A ground-state bootstrap for a spin-½ chain with XYY, YYX, YIY, XZ and ZX terms

Each site n ∈ ℤ has a spin ½, with Pauli matrices Xₙ, Yₙ, Zₙ, and

H = Σₙ [XₙYₙ₊₁Yₙ₊₂ + YₙYₙ₊₁Xₙ₊₂ + 2 YₙYₙ₊₂ − 0.75 (XₙZₙ₊₁ + ZₙXₙ₊₁)].

Without a trial state, bound ⟨ZₙXₙ₊₁⟩ and the energy per site, e, in every translation-invariant ground state.

Bounds are rounded outwards (lower ones down, upper ones up). Widths and percentages come from the printed bounds.

A ground state is stationary and no local operator A can lower its energy, so ⟨[H, A]⟩ = 0 and ⟨A†[H, A]⟩ ≥ 0. Here

[H, Xₙ] = 2i(−0.75Xₙ₋₁Yₙ − 0.75YₙXₙ₊₁ − 2Yₙ₋₂Zₙ − 2ZₙYₙ₊₂ − Xₙ₋₂Yₙ₋₁Zₙ − Xₙ₋₁ZₙYₙ₊₁ − Yₙ₋₁ZₙXₙ₊₁ − ZₙYₙ₊₁Xₙ₊₂),
[H, Yₙ] = 2i(0.75Xₙ₋₁Xₙ − 0.75Zₙ₋₁Zₙ + 0.75XₙXₙ₊₁ − 0.75ZₙZₙ₊₁ + Yₙ₋₂Yₙ₋₁Zₙ + ZₙYₙ₊₁Yₙ₊₂),
[H, Zₙ] = 2i(0.75Zₙ₋₁Yₙ + 0.75YₙZₙ₊₁ + 2Yₙ₋₂Xₙ + 2XₙYₙ₊₂ + Xₙ₋₂Yₙ₋₁Xₙ − Yₙ₋₂Yₙ₋₁Yₙ + Xₙ₋₁XₙYₙ₊₁ + Yₙ₋₁XₙXₙ₊₁ + XₙYₙ₊₁Xₙ₊₂ − YₙYₙ₊₁Yₙ₊₂).

A semidefinite program over locally translation-invariant density matrices on four spins gives only ⟨ZₙXₙ₊₁⟩ ≥ −0.708. Each line adds one equation, or the real part of one inequality, rescaled and with its strings translated to the origin. It was picked for its gain and brevity, from up to 12 violated ones tried at that step. Its value at the previous optimum and the program's new bound follow.
- A = 2Y₁ + 2Y₂ − iX₁X₂: ⟨39X₁Z₂ − 12Y₁Y₂ + 39Z₁X₂ − 12X₁X₃ − 16Y₁Y₃ − 20X₁Y₂Y₃ − 20Y₁Y₂X₃ − 16Y₁Z₂Y₃⟩ ≥ 12 (was −27.58), and still ⟨ZₙXₙ₊₁⟩ ≥ −0.708.
- A = Z₂ + 3iY₁X₂: ⟨12X₁ + 3X₁Z₂ + 12Y₁Y₂ + 21Z₁X₂ − 40Y₁Y₃ + 12Y₁Y₄ − 12X₁Y₂Y₃ − 30Y₁Y₂X₃ + 6Y₁Y₃X₄⟩ ≥ 0 (was −24.68), and now ⟨ZₙXₙ₊₁⟩ ≥ −0.659.
- A = Z₁Y₂: ⟨3Z₁ − 4X₁X₂ − 4X₁X₃ + 4Y₁Y₃ − 8X₁Y₂Y₃ − 3Z₁X₂X₃ − 3Z₁Y₂Y₃ + 3Z₁Z₂Z₃ − 8Y₁X₃Y₄ − 4X₁Y₂X₃Y₄ + 4Y₁Y₂Y₃Y₄ − 4Z₁Z₂Y₃Y₄⟩ = 0 (was 4.49), and now ⟨ZₙXₙ₊₁⟩ ≥ −0.644.
- A = Y₁X₂: ⟨3X₁ − 4Z₁X₂ − 4X₁Z₃ + 3X₁X₂X₃ − 3Y₁Y₂X₃ − 8Y₁Y₂Z₃ − 3Z₁Z₂X₃ − 8Y₁Z₂Y₄ + 4Y₁Y₂Z₃X₄ − 4Y₁Z₂Y₃X₄⟩ = 0 (was 7.07), and now ⟨ZₙXₙ₊₁⟩ ≥ −0.593.

Starting afresh from e ≤ 2.843:
- A = Z₂ − iZ₁Y₂: ⟨3X₁Z₂ + 6Z₁X₂ − 16Y₁Y₃ − 3Z₁Z₃ + 4X₁X₂Z₃ − 14X₁Y₂Y₃ + 4X₁Z₂X₃ − 10Y₁Y₂X₃ − 4Y₁Z₂Y₃ + 4Z₁Y₃Y₄⟩ ≥ 3 (was −32.66), and now e ≤ 0.863.
- A = X₁X₂ − 3Z₁Z₂: ⟨39X₁Z₂ − 48Y₁Y₂ + 39Z₁X₂ − 160Y₁Y₃ − 48Y₁Y₄ − 40X₁Y₂Y₃ − 40Y₁Y₂X₃ − 12X₁Y₂Y₄ − 12Y₁Y₃X₄⟩ ≥ 0 (was −123.56), and now e ≤ 0.518.
- A = 2X₁Z₂ + Y₁Y₂ − 2Z₁X₂: ⟨15X₁Z₂ + 64Y₁Y₂ + 15Z₁X₂ − 128Y₁Y₃ + 64Y₁Y₄ − 36X₁Y₂Y₃ − 36Y₁Y₂X₃ + 16X₁Y₂Y₄ + 8Y₁Y₂Z₄ + 16Y₁Y₃X₄ − 8Z₁Y₃Y₄⟩ ≥ 0 (was −87.38), and now e ≤ 0.309.
The short conditions tried left ⟨ZₙXₙ₊₁⟩ ≤ 0.708 almost or wholly unchanged.

The state may be averaged over complex conjugation and over the Pauli strings that commute with H, which settles many equations. With the remaining ones that fit the window (for single strings A within it), and the inequalities of all A on k adjacent spins, the bounds are as follows. Widths are those of e, relative to the estimate |e| ≈ 2.20693 from the trial state below.

spins | k | equations | ⟨ZₙXₙ₊₁⟩ | e | width / |e| | time
3 | 1 | 1 | −0.708 to 0.708 | −3.110 to 0.303 | 155% | 0.04 s
4 | 2 | 5 | −0.483 to 0.690 | −2.712 to −0.372 | 106% | 0.09 s
5 | 3 | 22 | −0.119 to 0.565 | −2.345 to −1.072 | 58% | 1 s
6 | 3 | 92 | −0.074 to 0.499 | −2.270 to −1.087 | 54% | 26 s

A matrix-product state of bond dimension 32 has ⟨ZₙXₙ₊₁⟩ = 0.3076 and proves e ≤ −2.20693. On five spins:

conditions | ⟨ZₙXₙ₊₁⟩
equations only | −0.634 to 0.644
equations, k = 1 | −0.514 to 0.644
equations, k = 2 | −0.401 to 0.631
equations, k = 3 | −0.119 to 0.565
e ≤ −2.20693 only | 0.101 to 0.526
equations, k = 3, e ≤ −2.20693 | 0.142 to 0.439

The interval from commutators, of width 0.684, is 1.6 times wider than the one from the trial energy, of width 0.425. On five spins positivity alone gives e ≥ −2.345, and commutators add nothing to these digits. Without a trial state, the best bounds are −0.074 ≤ ⟨ZₙXₙ₊₁⟩ ≤ 0.499 and −2.270 ≤ e ≤ −1.087. They come from the first table's row for six spins. The programs' certificates are not printed.